# Aronszajn's intermediate Hamiltonians, which keep a few squares of a positive perturbation: 6 electrons in 4 orbitals of [HOO···CH₃···H]⁻ with C 1.46 Å from O5 and 3.25 Å from H8

The reacting complex [HOO···CH₃···H]⁻, with C 1.46 Å from O5 and 3.25 Å from H8, in a straight line. We keep 6 electrons in 4 localized RHF/6-31G* orbitals, and freeze the other 22. Filled in the mean field: 1 = σ(C–O5), 2 = p(O5), 3 = s(H8). Empty: 4 = σ*(C–O5). The exchange integrals (pq|pq) listed below are rounded up, to keep the repulsion positive.

H = Σ h_pq E_pq + ½ Σ (pq|rs) (E_pq E_rs − δ_qr E_ps), where E_pq = a†_p↑ a_q↑ + a†_p↓ a_q↓. It is defined by these rounded integrals, in units of 10 millihartree, with h_pq = h_qp and (pq|rs) = (qp|rs) = (rs|pq). Any others are zero.
h11 = −317, h22 = −268, h33 = −98, h44 = −184, h13 = −2, h14 = 40, h34 = 6
(11|11) = 84, (11|22) = 66, (11|33) = 13, (11|44) = 66, (22|22) = 79, (22|33) = 12, (22|44) = 52, (33|33) = 52, (33|44) = 16, (44|44) = 63
(12|12) = 7, (13|13) = 1, (14|14) = 17, (24|24) = 3, (34|34) = 1
(11|13) = 1, (11|14) = −12, (11|34) = −3, (22|13) = 1, (22|14) = −17, (22|34) = −2, (33|14) = 2, (33|34) = 3, (44|14) = −1, (44|34) = −3
(12|24) = −3, (13|14) = −1

Proved bounds are rounded outwards, and the gaps between them come from the printed numbers. Means, estimates and other approximate numbers below are rounded one at a time, so a list of them can miss its exact total in the last digit, and one that shows as zero may just be small.

Let E be the lowest energy of 6 electrons in a singlet. The plan is to write H = B + V, where B's spectrum is known and V is positive, and then to keep just enough of V. We use the whole space to decide what to keep. But the proof needs V's action on only a few states, so it also works when there are infinitely many, provided that B has only finitely many levels, and no continuum, below E. Write n1 = E_11, T12 = E_12 + E_21 and so on.

## A trial state

H is small enough to diagonalize numerically, so we use the ground state and its energy to choose a short trial state, allowing up to nine configurations and 30 determinants in all. For an upper bound, mix these configurations, where |2220⟩ means a†_1↑ a†_1↓ a†_2↑ a†_2↓ a†_3↑ a†_3↓ acting on the vacuum, and so on:
φ1 = |2220⟩
φ2 = |0222⟩
φ3 = |2022⟩
The determinant |2220⟩ has the energy −2·317 − 2·268 − 2·98 + 84 + 79 + 52 + 4·66 + 4·13 + 4·12 − 2·7 − 2·1 = −803. By the Slater–Condon rules, the lower triangle of ⟨φi|H + 803|φj⟩ is
φ1: 0
φ2: 17, 209
φ3: 3, 7, 146
Take ψ = 50 φ1 − 4 φ2 − φ3. Then ⟨ψ|H + 803|ψ⟩ = −3554 and ⟨ψ|ψ⟩ = 2517, so E ≤ −803 − 3554/2517 ≤ −804.41.

## Choosing the solvable part

Taking V to be the whole repulsion would leave a lowest energy of about −1539, which is far too low. So put only the repulsion of the density's fluctuation into V. That is ½ Σ (pq|rs) δE_pq δE_rs, with each δE measured from its mean in φ1, and an exact Cholesky factorization shows that it is a sum of squares. What it leaves of H is
−794 − 45.5 n1 + 1.5 n2 + 29 n3 + 42 n4 + 1.5 T13 − 6 T14 + 2.5 T34
Squaring a_p ± a_q and its adjoint bounds each ±T_pq by n_p + n_q, by 4 − n_p − n_q, and so by 2. Use the first if φ1 has fewer than two electrons in p and q, the second if it has more, and otherwise 2. Putting those squares into V too leaves
B = −817 − 44 n1 + 1.5 n2 + 30.5 n3 + 42 n4

From here on, measure energies from −803, so that the upper bound from ψ is −1.41. With the occupations written in a row, the lowest of B's 10 singlet levels are
−38 for 2220, −26.5 for 2211, −15 for 2202, 2.5 for 2121, 14 for 2112, 43 for 2022
Each square that we keep will have rank one, so adding it to B can lift only one level past a given energy. So a tight bound needs a square for each level of B below E. If no level lies between E and the energy of ψ, that is three squares.

## Keeping one square

Since V = H − B is positive, the Cauchy–Schwarz inequality gives V ≥ V|ψ⟩⟨ψ|V/⟨ψ|V|ψ⟩. More generally, for several states u,
V ≥ Σ V|u_j⟩ (S⁻¹)_jk ⟨u_k|V, with S_jk = ⟨u_j|V|u_k⟩,
because the difference is (1 − R)† V (1 − R), for R = Σ |u_j⟩ (S⁻¹)_jk ⟨u_k|V. Call B plus the right-hand side H′. It acts on each u just as H does, so it is best to start with a good trial state.
For the normalized ψ, V has a mean of about 35.5, and Vψ has a length of about 38.0, with 92% of its weight on 2220 and 8.1% on 0222, leaving out any smaller parts.

The lowest levels of H′ are now about −26.50, −15.04 and −1.36. In its lowest state, the part of V that has been left out has a mean of about 72.50.

## The second square

Let w be the lowest state of H′, normalized, and V′ the part of V that is left out. Adding a state χ to the u raises the energy of w by ⟨χ|V′|w⟩²/⟨χ|V′|χ⟩, but the lowest level can't rise past the present second one. For each new square, we evaluate that formula for every configuration of up to six determinants that the u don't already span. The leading candidates are those in the top three, either by that formula or by their weight in w. Here are the leading candidates out of 10 configurations, with computed values.

|2220⟩: weight 0.000 in w, raises its energy by 0.03, new lowest level −26.48
|22↑↓⟩ − |22↓↑⟩: weight 1.000 in w, raises its energy by 72.50, new lowest level −15.22
|2202⟩: weight 0.000 in w, raises its energy by 0.38, new lowest level −26.48
|↑2↓2⟩ − |↓2↑2⟩: weight 0.000 in w, raises its energy by 0.05, new lowest level −26.47

Take χ1 = |22↑↓⟩ − |22↓↑⟩. For the normalized χ1, V has a mean of about 72.5, and Vχ1 has a length of about 73.0, with 99% of its weight on 2211, leaving out any smaller parts.

The lowest levels of H′ are now about −15.22, −1.36 and 2.50. In its lowest state, the part of V that has been left out has a mean of about 182.69.

## The third square

|2220⟩: weight 0.004 in w, raises its energy by 0.01, new lowest level −15.22
|2202⟩: weight 0.977 in w, raises its energy by 182.69, new lowest level −1.42
|↑2↓2⟩ − |↓2↑2⟩: weight 0.000 in w, raises its energy by 0.03, new lowest level −15.20
|0222⟩: weight 0.000 in w, raises its energy by 0.01, new lowest level −15.22

Take χ2 = |2202⟩. For the normalized χ2, V has a mean of about 188.0, and Vχ2 has a length of about 188.2, with 99.8% of its weight on 2202, leaving out any smaller parts.

The lowest levels of H′ are now about −1.42, 2.50 and 14.00. In its lowest state, the part of V that has been left out has a mean of about 0.01.
The lowest level is now within about 12% of the upper bound, which is our rule for stopping.

## Proving the bound

Completing squares in two different orders shows that the number of levels of H′ below L is the number of levels of B below L, less the number of negative eigenvalues of the Weinstein–Aronszajn matrix
W_jk = S_jk + ⟨u_j|V (B − L)⁻¹ V|u_k⟩.
Take L = −1.43, which has three levels of B below it. With the states as written, and not normalized, the lower triangle of W is about
ψ: −188
χ1: 63.9, −285
χ2: −639, 189, −2419
Gaussian elimination in exact arithmetic, on the unrounded matrix, gives pivots of about −188, −263 and −242, of which three are negative. So H′ has no level below L, and E ≥ −803 − 1.43 = −804.43.

## Result

So −804.43 ≤ E ≤ −804.41 is proved for this Hamiltonian. The window is 0.02 wide (about 0.20 millihartree), against the 1.41 by which the upper bound lies below the mean-field determinant. Diagonalizing in floating point gives E ≈ −804.42, which isn't part of the proof.

# The same method for 5 electrons in 4 orbitals of the aminoxyl radical

The aminoxyl radical (H₂NO, SMILES N[O]). Bond lengths in Å: N–O 1.28. We keep 5 electrons in 4 localized ROHF/6-31G orbitals of the doublet, and freeze the other 12. Filled in the mean field: 1 = σ(N–O), 2 = π(N–O). Half filled: 3 = π*(N–O). Empty: 4 = σ*(N–O). The exchange integrals (pq|pq) listed below are rounded up, to keep the repulsion positive.

H = Σ h_pq E_pq + ½ Σ (pq|rs) (E_pq E_rs − δ_qr E_ps), where E_pq = a†_p↑ a_q↑ + a†_p↓ a_q↓. It is defined by these rounded integrals, in millihartree, with h_pq = h_qp and (pq|rs) = (qp|rs) = (rs|pq). Any others are zero.
h11 = −3620, h22 = −2632, h33 = −2474, h44 = −2389, h12 = 6, h13 = 19, h14 = 15, h23 = 115, h24 = −47, h34 = −18
(11|11) = 835, (11|22) = 569, (11|33) = 602, (11|44) = 763, (22|22) = 575, (22|33) = 481, (22|44) = 561, (33|33) = 663, (33|44) = 603, (44|44) = 751
(12|12) = 52, (13|13) = 29, (14|14) = 206, (23|23) = 133, (24|24) = 32, (34|34) = 35
(11|12) = −7, (11|13) = −8, (11|14) = −29, (11|23) = −37, (11|24) = 19, (11|34) = 8, (22|12) = 12, (22|13) = 8, (22|14) = 67, (22|23) = 67, (22|24) = 6, (33|12) = −7, (33|13) = −10, (33|14) = −114, (33|23) = −118, (33|24) = 17, (33|34) = 7, (44|12) = −11, (44|13) = −6, (44|14) = −25, (44|23) = −29, (44|24) = 13, (44|34) = 3
(12|13) = −10, (12|14) = 15, (12|23) = 17, (12|24) = 18, (12|34) = 32, (13|14) = 10, (13|23) = 7, (13|24) = 18, (13|34) = −21, (14|23) = 125, (14|24) = −15, (14|34) = −4, (23|24) = −12, (24|34) = 2

Let E be the lowest energy of 5 electrons in a doublet.

## A trial state

H is small enough to diagonalize numerically, so we use the ground state and its energy to choose a short trial state, allowing up to nine configurations and 30 determinants in all. For an upper bound, mix these configurations, where |22↑0⟩ means a†_1↑ a†_1↓ a†_2↑ a†_2↓ a†_3↑ acting on the vacuum, and so on:
φ1 = |22↑0⟩
φ2 = |02↑2⟩
φ3 = |↑↑2↓⟩ − |↓↑2↑⟩
φ4 = |2↑20⟩
φ5 = |20↑2⟩
φ6 = |↑2↑↓⟩ − |↑2↓↑⟩
φ7 = |↑↓↑2⟩ − |↓↑↑2⟩
φ8 = |202↑⟩
φ9 = |0↑22⟩
The determinant |22↑0⟩ has the energy −2·3620 − 2·2632 − 2474 + 835 + 575 + 4·569 + 2·602 + 2·481 − 2·52 − 29 − 133 = −9392. By the Slater–Condon rules, the lower triangle of ⟨φi|H + 9392|φj⟩ is
φ1: 0
φ2: 206, 2382
φ3: 232, 218, 3396
φ4: 0, 0, 326, 335
φ5: 32, 52, −50, −2, 1472
φ6: 33, −34, 16, 61, 18, 2221
φ7: 30, 1, 32, −4, −37, −22, 3686
φ8: 12, 0, −3, 10, 2, 17, 61, 1154
φ9: 0, −4, 318, 206, 10, 143, −26, −15, 2709
Take ψ = 200 φ1 − 16 φ2 − 14 φ3 + 12 φ4 − 4 φ5 − 3 φ6 − φ7 − 2 φ8 + φ9. Then ⟨ψ|H + 9392|ψ⟩ = −1372534 and ⟨ψ|ψ⟩ = 40833, so E ≤ −9392 − 1372534/40833 ≤ −9425.6.

## Choosing the solvable part

Taking V to be the whole repulsion would leave a lowest energy of about −15072, which is far too low. So put only the repulsion of the density's fluctuation into V. That is ½ Σ (pq|rs) δE_pq δE_rs, with each δE measured from its mean in φ1, and an exact Cholesky factorization shows that it is a sum of squares. What it leaves of H is
−7593.5 − 771 n1 − 259 n2 − 75 n3 + 350 n4 + 10.5 T12 + 11.5 T13 + 5.5 T14 + 86.5 T23 + 3 T24 + T34
Squaring a_p ± a_q and its adjoint bounds each ±T_pq by n_p + n_q, by 4 − n_p − n_q, and so by 2. Use the first if φ1 has fewer than two electrons in p and q, the second if it has more, and otherwise 2. Putting those squares into V too leaves
B = −8044.5 − 749 n1 − 162 n2 + 22 n3 + 349 n4

From here on, measure energies from −9392, so that the upper bound from ψ is −33.6. With the occupations written in a row, the lowest of B's 20 doublet levels are
−452.5 for 2210, −268.5 for 2120, −125.5 for 2201, 58.5 for 2111 (two states), 242.5 for 2021, 318.5 for 1220
Each square that we keep will have rank one, so adding it to B can lift only one level past a given energy. So a tight bound needs a square for each level of B below E. If no level lies between E and the energy of ψ, that is three squares.

## Keeping one square

For the normalized ψ, V has a mean of about 391, and Vψ has a length of about 446, with 86% of its weight on 2210, 9.5% on 0212 and 3.6% on 1121, leaving out any smaller parts.

The lowest levels of H′ are now about −268.8, −125.5 and −34.5. In its lowest state, the part of V that has been left out has a mean of about 603.5.

## The second square

Here are the leading candidates out of 20 configurations, with computed values.

|22↑0⟩: weight 0.003 in w, raises its energy by 15.2, new lowest level −259.2
|2↑20⟩: weight 0.997 in w, raises its energy by 603.5, new lowest level −125.5
2|↑↑2↓⟩ − |↑↓2↑⟩ − |↓↑2↑⟩: weight 0.000 in w, raises its energy by 44.2, new lowest level −243.8
|02↑2⟩: weight 0.000 in w, raises its energy by 0.1, new lowest level −268.8
|0↑22⟩: weight 0.000 in w, raises its energy by 54.2, new lowest level −231.9

Take χ1 = |2↑20⟩. For the normalized χ1, V has a mean of about 604, and Vχ1 has a length of about 698, with 75% of its weight on 2120, 11% on 1121, 8.7% on 0122 and 5.2% on 1211, leaving out any smaller parts.

The lowest levels of H′ are now about −125.5, −34.5 and 57.9. In its lowest state, the part of V that has been left out has a mean of about 616.4.

## The third square

|22↑0⟩: weight 0.000 in w, raises its energy by 0.1, new lowest level −125.5
|220↑⟩: weight 1.000 in w, raises its energy by 616.4, new lowest level −34.6
|2↑↓↑⟩ − |2↓↑↑⟩: weight 0.000 in w, raises its energy by 20.4, new lowest level −121.7
2|↑↑↓2⟩ − |↑↓↑2⟩ − |↓↑↑2⟩: weight 0.000 in w, raises its energy by 23.1, new lowest level −112.2
|02↑2⟩: weight 0.000 in w, raises its energy by 0.2, new lowest level −125.4

Take χ2 = |220↑⟩. For the normalized χ2, V has a mean of about 617, and Vχ2 has a length of about 670, with 85% of its weight on 2201, 6.1% on 1112, 3.9% on 2021 and 3.5% on 2111, leaving out any smaller parts.

The lowest levels of H′ are now about −34.6, 47.5 and 58.4. In its lowest state, the part of V that has been left out has a mean of about 0.7.
The lowest level is now within about 12% of the upper bound, which is our rule for stopping.

## Proving the bound

Take L = −34.6, which has three levels of B below it. With the states as written, and not normalized, the lower triangle of W is about
ψ: −2220
χ1: 120, −826
χ2: 1387, −11.4, −3303
Gaussian elimination in exact arithmetic, on the unrounded matrix, gives pivots of about −2220, −820 and −2432, of which three are negative. So H′ has no level below L, and E ≥ −9392 − 34.6 = −9426.6.

## Result

So −9426.6 ≤ E ≤ −9425.6 is proved for this Hamiltonian. The window is 1.0 millihartree wide, against the 33.6 by which the upper bound lies below the mean-field determinant. Diagonalizing in floating point gives E ≈ −9426.2, which isn't part of the proof.

# The same method for one C–C π bond and one C–O π bond of ketene with its C1–C2–O angle at 105°

Ketene (C₂H₂O, SMILES C=C=O, with its heavy atoms numbered from the left), with its C1–C2–O angle set to 105°. It lies in the xy plane. Bond lengths in Å: C1–C2 1.29; C2–O 1.16. We keep 4 electrons in 5 localized RHF/6-31G orbitals, and freeze the other 18. Filled in the mean field: 1 = π(C2–O), 2 = πz(C1–C2). Empty: 3 = π*(C2–O), 4 = πz*(C1–C2), 5 = outer πz(C1–C2). Outer orbitals lie beyond the valence shells. The exchange integrals (pq|pq) listed below are rounded up, to keep the repulsion positive.

H = Σ h_pq E_pq + ½ Σ (pq|rs) (E_pq E_rs − δ_qr E_ps), where E_pq = a†_p↑ a_q↑ + a†_p↓ a_q↓. It is defined by these rounded integrals, in millihartree, with h_pq = h_qp and (pq|rs) = (qp|rs) = (rs|pq). Any others are zero.
h11 = −1835, h22 = −1573, h33 = −1497, h44 = −1338, h55 = −648, h13 = −47, h24 = 139, h25 = 182, h45 = −86
(11|11) = 548, (11|22) = 343, (11|33) = 558, (11|44) = 411, (11|55) = 318, (22|22) = 471, (22|33) = 358, (22|44) = 461, (22|55) = 405, (33|33) = 594, (33|44) = 436, (33|55) = 331, (44|44) = 498, (44|55) = 405, (55|55) = 374
(12|12) = 9, (13|13) = 194, (14|14) = 18, (15|15) = 4, (23|23) = 9, (24|24) = 132, (25|25) = 63, (34|34) = 19, (35|35) = 5, (45|45) = 63
(11|13) = −51, (11|24) = −84, (11|25) = −51, (11|45) = 38, (22|13) = 53, (22|24) = 19, (22|25) = −83, (22|45) = −10, (33|13) = −16, (33|24) = −102, (33|25) = −60, (33|45) = 51, (44|13) = 55, (44|24) = −37, (44|25) = −97, (44|45) = 20, (55|13) = 43, (55|24) = 7, (55|25) = −61, (55|45) = −6
(12|14) = −9, (12|15) = −2, (12|23) = 8, (12|34) = −10, (12|35) = −3, (13|24) = −37, (13|25) = −24, (13|45) = 27, (14|15) = 2, (14|23) = −9, (14|34) = 13, (14|35) = 3, (15|23) = −3, (15|34) = 3, (15|35) = 3, (23|34) = −11, (23|35) = −4, (24|25) = −7, (24|45) = −73, (25|45) = 5, (34|35) = 4

Let E be the lowest energy of 4 electrons in a singlet.

## A trial state

H is small enough to diagonalize numerically, so we use the ground state and its energy to choose a short trial state, allowing up to nine configurations and 30 determinants in all. For an upper bound, mix these configurations, where |2↑0↓0⟩ means a†_1↑ a†_1↓ a†_2↑ a†_4↓ acting on the vacuum, and so on:
φ1 = |22000⟩
φ2 = |02200⟩
φ3 = |20020⟩
φ4 = |00220⟩
φ5 = |↑↓↑↓0⟩ − |↑↓↓↑0⟩ − |↓↑↑↓0⟩ + |↓↑↓↑0⟩
φ6 = |20002⟩
φ7 = |↑↑↓0↓⟩ − |↑↓↓0↑⟩ − |↓↑↑0↓⟩ + |↓↓↑0↑⟩
φ8 = |2↑0↓0⟩ − |2↓0↑0⟩
φ9 = |2↑00↓⟩ − |2↓00↑⟩
The determinant |22000⟩ has the energy −2·1835 − 2·1573 + 548 + 471 + 4·343 − 2·9 = −4443. By the Slater–Condon rules, the lower triangle of ⟨φi|H + 4443|φj⟩ is
φ1: 0
φ2: 194, 782
φ3: 132, 0, 751
φ4: 0, 132, 194, 1571
φ5: 92, 34, 34, 92, 2474
φ6: 63, 0, 63, 0, 0, 1663
φ7: 90, 90, 0, 0, −28, 90, 5786
φ8: −2, 0, −114, 0, −14, 10, −102, 968
φ9: −2, 0, −146, 0, −60, 42, 30, −58, 1754
Take ψ = 100 φ1 − 23 φ2 − 17 φ3 + 4 φ4 − 3 φ5 − 3 φ6 − φ7 − 2 φ8 − φ9. Then ⟨ψ|H + 4443|ψ⟩ = −793736 and ⟨ψ|ψ⟩ = 10893, so E ≤ −4443 − 793736/10893 ≤ −4515.8.

## Choosing the solvable part

Taking V to be the whole repulsion would leave a lowest energy of about −7037, which is far too low. So put only the repulsion of the density's fluctuation into V. That is ½ Σ (pq|rs) δE_pq δE_rs, with each δE measured from its mean in φ1, and an exact Cholesky factorization shows that it is a sum of squares. What it leaves of H is
−3410 − 439.5 n1 − 287 n2 − 75.5 n3 + 41 n4 + 543.5 n5 − 21.5 T13 + 25.5 T24 + 25.5 T25 − 36.5 T45
Squaring a_p ± a_q and its adjoint bounds each ±T_pq by n_p + n_q, by 4 − n_p − n_q, and so by 2. Use the first if φ1 has fewer than two electrons in p and q, the second if it has more, and otherwise 2. Putting those squares into V too leaves
B = −3555 − 439.5 n1 − 287 n2 − 75.5 n3 + 4.5 n4 + 507 n5

From here on, measure energies from −4443, so that the upper bound from ψ is −72.8. With the occupations written in a row, the lowest of B's 50 singlet levels are
−565 for 22000, −353.5 for 21100, −273.5 for 21010, −201 for 12100, −142 for 20200, −121 for 12010, −62 for 20110, 10.5 for 11200, 18 for 20020
Each square that we keep will have rank one, so adding it to B can lift only one level past a given energy. So a tight bound needs a square for each level of B below E. If no level lies between E and the energy of ψ, that is six squares.

## Keeping one square

For the normalized ψ, V has a mean of about 435, and Vψ has a length of about 479, with 97% of its weight on 22000, leaving out any smaller parts.

The lowest levels of H′ are now about −353.5, −273.7 and −201.6. In its lowest state, the part of V that has been left out has a mean of about 570.5.

## The second square

Here are the leading candidates out of 50 configurations, with computed values.

|22000⟩: weight 0.000 in w, raises its energy by 0.0, new lowest level −353.5
|2↑↓00⟩ − |2↓↑00⟩: weight 1.000 in w, raises its energy by 570.5, new lowest level −273.7
|2↑0↓0⟩ − |2↓0↑0⟩: weight 0.000 in w, raises its energy by 0.0, new lowest level −353.5
|20↑↓0⟩ − |20↓↑0⟩: weight 0.000 in w, raises its energy by 24.3, new lowest level −346.7
|↑↓200⟩ − |↓↑200⟩: weight 0.000 in w, raises its energy by 9.8, new lowest level −349.9

Take χ1 = |2↑↓00⟩ − |2↓↑00⟩. For the normalized χ1, V has a mean of about 571, and Vχ1 has a length of about 592, with 93% of its weight on 21100, 5.0% on 20110 and 1.7% on 11200, leaving out any smaller parts.

The lowest levels of H′ are now about −273.7, −201.6 and −142.4. In its lowest state, the part of V that has been left out has a mean of about 756.5.

## The third square

|22000⟩: weight 0.001 in w, raises its energy by 1.3, new lowest level −273.2
|2↑0↓0⟩ − |2↓0↑0⟩: weight 0.998 in w, raises its energy by 756.5, new lowest level −202.2
|200↑↓⟩ − |200↓↑⟩: weight 0.000 in w, raises its energy by 10.8, new lowest level −268.2
|↑2↓00⟩ − |↓2↑00⟩: weight 0.000 in w, raises its energy by 4.9, new lowest level −273.3
|0↑2↓0⟩ − |0↓2↑0⟩: weight 0.000 in w, raises its energy by 45.1, new lowest level −254.3

Take χ2 = |2↑0↓0⟩ − |2↓0↑0⟩. For the normalized χ2, V has a mean of about 758, and Vχ2 has a length of about 799, with 90% of its weight on 21010 and 5.9% on 01210, leaving out any smaller parts.

The lowest levels of H′ are now about −202.2, −142.4 and −121.1. In its lowest state, the part of V that has been left out has a mean of about 757.1.

## The fourth square

|22000⟩: weight 0.006 in w, raises its energy by 3.6, new lowest level −201.2
|↑2↓00⟩ − |↓2↑00⟩: weight 0.985 in w, raises its energy by 756.9, new lowest level −142.4
|↑0↓20⟩ − |↓0↑20⟩: weight 0.000 in w, raises its energy by 16.8, new lowest level −196.0
|02200⟩: weight 0.000 in w, raises its energy by 5.1, new lowest level −200.3

Take χ3 = |↑2↓00⟩ − |↓2↑00⟩. For the normalized χ3, V has a mean of about 773, and Vχ3 has a length of about 797, with 94% of its weight on 12100 and 2.7% on 10120, leaving out any smaller parts.

The lowest levels of H′ are now about −142.4, −121.1 and −91.0. In its lowest state, the part of V that has been left out has a mean of about 900.3.

## The fifth square

|22000⟩: weight 0.005 in w, raises its energy by 0.1, new lowest level −142.4
|20200⟩: weight 0.993 in w, raises its energy by 900.2, new lowest level −121.1
|↑0↓20⟩ − |↓0↑20⟩: weight 0.000 in w, raises its energy by 0.3, new lowest level −142.3
|02200⟩: weight 0.000 in w, raises its energy by 0.1, new lowest level −142.4
|00220⟩: weight 0.000 in w, raises its energy by 0.4, new lowest level −142.3

Take χ4 = |20200⟩. For the normalized χ4, V has a mean of about 907, and Vχ4 has a length of about 908, with 99.7% of its weight on 20200, leaving out any smaller parts.

The lowest levels of H′ are now about −121.1, −91.0 and −74.7. In its lowest state, the part of V that has been left out has a mean of about 609.8.

## The sixth square

|20↑↓0⟩ − |20↓↑0⟩: weight 0.001 in w, raises its energy by 0.4, new lowest level −121.1
|↑20↓0⟩ − |↓20↑0⟩: weight 0.997 in w, raises its energy by 608.8, new lowest level −91.2
|↑↓200⟩ − |↓↑200⟩: weight 0.000 in w, raises its energy by 0.1, new lowest level −121.1
|↑↓0↑↓⟩ − |↑↓0↓↑⟩ − |↓↑0↑↓⟩ + |↓↑0↓↑⟩: weight 0.000 in w, raises its energy by 10.1, new lowest level −115.9
|02↑↓0⟩ − |02↓↑0⟩: weight 0.000 in w, raises its energy by 22.2, new lowest level −113.3

Take χ5 = |↑20↓0⟩ − |↓20↑0⟩. For the normalized χ5, V has a mean of about 612, and Vχ5 has a length of about 640, with 91% of its weight on 12010, 3.5% on 02110 and 1.9% on 11011, leaving out any smaller parts.

The lowest levels of H′ are now about −91.2, −74.7 and 0.9. In its lowest state, the part of V that has been left out has a mean of about 556.7.

## The seventh square

|20↑↓0⟩ − |20↓↑0⟩: weight 0.796 in w, raises its energy by 543.9, new lowest level −74.7
|↑↓200⟩ − |↓↑200⟩: weight 0.022 in w, raises its energy by 5.1, new lowest level −90.5
|↑↓020⟩ − |↓↑020⟩: weight 0.000 in w, raises its energy by 0.2, new lowest level −91.1
|↑02↓0⟩ − |↓02↑0⟩: weight 0.000 in w, raises its energy by 11.7, new lowest level −87.5

Take χ6 = |20↑↓0⟩ − |20↓↑0⟩. For the normalized χ6, V has a mean of about 729, and Vχ6 has a length of about 748, with 95% of its weight on 20110 and 3.2% on 21100, leaving out any smaller parts.

The lowest levels of H′ are now about −74.7, −10.7 and 14.5. In its lowest state, the part of V that has been left out has a mean of about 4.1.
The lowest level is now within about 12% of the upper bound, which is our rule for stopping.

## Proving the bound

Take L = −74.7, which has six levels of B below it. With the states as written, and not normalized, the lower triangle of W is about
ψ: −16573
χ1: 0, 1735
χ2: 1090, 0, −3990
χ3: 8900, 0, 1062, −7815
χ4: −7728, 0, 324, 285, −11311
χ5: 0, 430, 0, 0, 0, −14782
χ6: 0, −14950, 0, 0, 0, −710, 85075
Gaussian elimination in exact arithmetic, on the unrounded matrix, gives pivots of about −16573, 1735, −3918, −2343, −1065, −14888 and −43112, of which six are negative. So H′ has no level below L, and E ≥ −4443 − 74.7 = −4517.7.

## Result

So −4517.7 ≤ E ≤ −4515.8 is proved for this Hamiltonian. The window is 1.9 millihartree wide, against the 72.8 by which the upper bound lies below the mean-field determinant. Diagonalizing in floating point gives E ≈ −4516.7, which isn't part of the proof.